Closed walks for free fermions on an infinite decorated chain of three sites per cell

Each site has one fermion mode, and the number of particles is free. H is the sum of h over all shifts of the site numbers by multiples of 3. Enclose the ground-state energy per cell, e₀, for
  (a) h = (−c₁†c₃ − c₁†c₄ − c₂†c₃ − c₂†c₅ + h.c.) + c₃†c₃
  (b) h = (−c₁†c₃ − c₁†c₄ − c₂†c₃ − c₂†c₅ + h.c.) + c₁†c₁ + c₂†c₂

Bounds, including intermediate ones, are rounded outwards (lower ones down, upper ones up). Percentages come from the rounded numbers as printed.

(a) Let T be the one-particle matrix, with traces per cell. Filling its negative levels gives e₀ = (tr T − S)/2, with S = tr |T|. S is bounded through the traces of powers of T, which are sums over closed walks. Here tr T = 1. Applied to each site's unit vector, T, T² and T³ give the nonzero amplitudes (with × marking repeats)
  site 1 (and 2, in another order): {−1 ×3}, {−1, 1 ×5, 3}, {−5 ×3, −2 ×2, −1 ×4, 1 ×4}
  site 3: {−1 ×2, 1}, {−1 ×2, 1 ×4, 3}, {−5 ×2, −2 ×2, −1 ×4, 1 ×4, 5}
Their squared norms add up to tr T² = 2·3 + 3 = 9, tr T⁴ = 2·15 + 15 = 45 and tr T⁶ = 2·91 + 91 = 273. By Hölder's inequality, √((tr T²)³/tr T⁴) ≤ S ≤ √(n tr T²) for n sites. That is √(9³/45) ≤ S ≤ √(3·9), or 4.0249 ≤ S ≤ 5.1962.

By the rows' sums of absolute values, every level has a size x between 0 and 3. Sum over the levels a polynomial that is nonnegative there, and whose only odd power is x:
  (2x − 3)²(3 − x)(x + 6) = −4x⁴ + 99x² − 243x + 162, so S ≤ (−4·45 + 99·9 + 162·3)/243 = 133/27 ≤ 4.9260
  (2x² − 7x + 5)²(4x² + 28x + 59) = 16x⁶ − 272x⁴ + 2211x² − 3430x + 1475, so S ≤ (16·273 − 272·45 + 2211·9 + 1475·3)/3430 = 8226/1715 ≤ 4.7966
  x(x − 2)²(3 − x)(7x² + 49x + 100) = −7x⁶ + 131x⁴ − 1012x² + 1200x, so S ≥ (7·273 − 131·45 + 1012·9)/1200 = 4.27
Finally, e₀ = (1 − S)/2.

Hence −1.8983 ≤ e₀ ≤ −1.635, a gap of 12% of the upper bound's depth below the spectrum's mean (at 1/2). A grid of wavevectors gives −1.779 (uncertified).

(b) Here tr T = 2. Applied to each site's unit vector, T, T² and T³ give the nonzero amplitudes
  site 1 (and 2): {−1 ×3, 1}, {−2 ×2, −1, 1 ×5, 4}, {−8 ×2, −5, −2 ×2, −1 ×4, 2 ×3, 3 ×2, 9}
  site 3: {−1 ×2}, {−1 ×2, 1 ×4, 2}, {−5 ×2, −2 ×2, −1 ×4, 2 ×5}
So tr T² = 2·4 + 2 = 10, tr T⁴ = 2·30 + 10 = 70 and tr T⁶ = 2·276 + 82 = 634. By Hölder's inequality, √(10³/70) ≤ S ≤ √(3·10), or 3.7796 ≤ S ≤ 5.4773.

Now x ≤ 4:
  (2x − 3)²(4 − x)(x + 7) = −4x⁴ + 139x² − 363x + 252, so S ≤ (−4·70 + 139·10 + 252·3)/363 = 622/121 ≤ 5.1405
  (2x² − 9x + 8)²(4x² + 36x + 97) = 16x⁶ − 456x⁴ + 6033x² − 11664x + 6208, so S ≤ (16·634 − 456·70 + 6033·10 + 6208·3)/11664 ≤ 4.9021
  x(2x − 5)²(4 − x)(36x² + 324x + 845) = −144x⁶ + 4504x⁴ − 56325x² + 84500x, so S ≥ (144·634 − 4504·70 + 56325·10)/84500 ≥ 4.0149
Finally, e₀ = (2 − S)/2.

Hence −1.4511 ≤ e₀ ≤ −1.0074, a gap of 22% of the upper bound's depth below the spectrum's mean (at 1). A grid of wavevectors gives −1.360.